Bounds on the spin states of two spin-1/2 ions joined by a ligand at 90°

The cluster has four orbitals and six electrons, with model parameters in eV:
- ions A and B: orbital d₁ at ε = 1; U = 4
- ligand L: orbitals x and y at ε = −6; U = 3, J = 0.6
Each atom has Σ εᵢnᵢ + U Σ nᵢ↑nᵢ↓, plus Kanamori's (U − 5J/2)nᵢnⱼ − 2J Sᵢ·Sⱼ + J(c†ᵢ↑c†ᵢ↓cⱼ↓cⱼ↑ + h.c.) for each pair of its orbitals. The hopping −t Σσ (c†ᵢσ cⱼσ + h.c.) has t = 1.06 for A(d₁)–L(x), A(d₁)–L(y) and B(d₁)–L(y); t = −1.06 for B(d₁)–L(x); t = −0.1 for A(d₁)–B(d₁).

E(S) is this finite model's lowest energy with total spin S, measured from −10 eV, the rounded minimum without hopping. Which spin is lowest, and how much of the Hilbert space does a proof need?

Bounds are rounded outwards (lower ones down, upper ones up, after a tiny safety margin that can shift even round values). Differences and percentages come from the printed numbers.

Write n(s) for an atom with n electrons and spin s. The atomic multiplets used below are
- A and B: 0(0) at 0; 1(1/2) at 1; 2(0) at 6
- L: 2(1) at −10.8; 2(0) at −9.6 and −8.4; 3(1/2) at −12; 4(0) at −12

Sort the states of spin S into classes by the multiplet on each atom, merging classes that differ by a symmetry of the bond pattern. If a state's parts have lengths xₖ, then ⟨H⟩ ≥ Σ fₖxₖ² − 2Σ τₖₗxₖxₗ, where fₖ is class k's atomic energy and τₖₗ, for l < k, is the norm of the hopping between two classes. So this comparison matrix's lowest eigenvalue bounds E(S) from below. The matrix has five classes for S = 0 and three classes for S = 1. Hopping within a class lowers f by the amount shown.

class | A L B | f | τ to earlier rows, S = 0 | τ to earlier rows, S = 1 | x² at the bound, S = 0 | true weight
1 | 1(1/2) 4(0) 1(1/2) | 0 | – | – | 0.761 | 0.864
2 | 2(0) 4(0) 0(0) | 4 | 0.200 to 1 | no such state | 0.045 | 0.003
3 | 2(0) 3(1/2) 1(1/2) | 5 | 2.12 to 1, 2.12 to 2, 0.100 within | 2.12 to 1, 0.100 within | 0.185 | 0.130
4 | 2(0) 2(1) 2(0) | 11.2 | no such state | 2.12 to 3 | – | –
5 | 2(0) 2(0) 2(0) | 12.4 | 2.12 to 3 | no such state | 0.005 | 0.003
6 | 2(0) 2(0) 2(0) | 13.6 | 2.12 to 3 | no such state | 0.004 | 0.00001

With their entries unrounded, the matrices' lowest eigenvalues are at least −1.0934 and −0.8379. Next, keep all states below a cut in f. Alone they give an upper bound. Keeping their coupling to the rest, whose own block is replaced by floors from its comparison matrix, gives a lower bound. For S = 0 the cuts keep 1 and 7 of 10 states. The last row is a verified diagonalization, and the others took 0.04 s in all.

method | E(0) | E(1)
classes by charge alone | ≥ −1.0389 | ≥ −0.8379
classes by multiplet | ≥ −1.0934 | ≥ −0.8379
cut at 1 eV | [−1.094, 0.001] | [−0.838, 0.001]
cut at 6 eV | [−0.8304, −0.7880] | [−0.8248, −0.7780]
all states | [−0.83033, −0.83032] | [−0.82477, −0.82476]

For S = 0 the multiplet bound misses the last row's upper end by 0.26308 eV, or 32% of |E(0)|, which measures the gain from hopping. Making the true state's couplings between classes all negative changes nothing, so the slack comes from its parts not attaining the norms and floors. Finer classes needn't help: for S = 0, splitting the charge classes by multiplet lowers the bound. The ground state is a singlet, and the triplet is 5.55 to 5.57 meV higher. Given its upper bound, the rows down to the cut at 6 eV already exclude the other spin shown.

With every hopping scaled, the bound by multiplet and a numerical eigenvector give these brackets.

factor | E(0) | E(1) | width/|E(0)|
0.25 | [−0.0592, −0.0564] | [−0.05612, −0.05583] | 5.0%
0.5 | [−0.250, −0.221] | [−0.2215, −0.2194] | 13%
1.5 | [−2.489, −1.715] | [−1.741, −1.707] | 45%
2 | [−4.207, −2.783] | [−2.832, −2.773] | 51%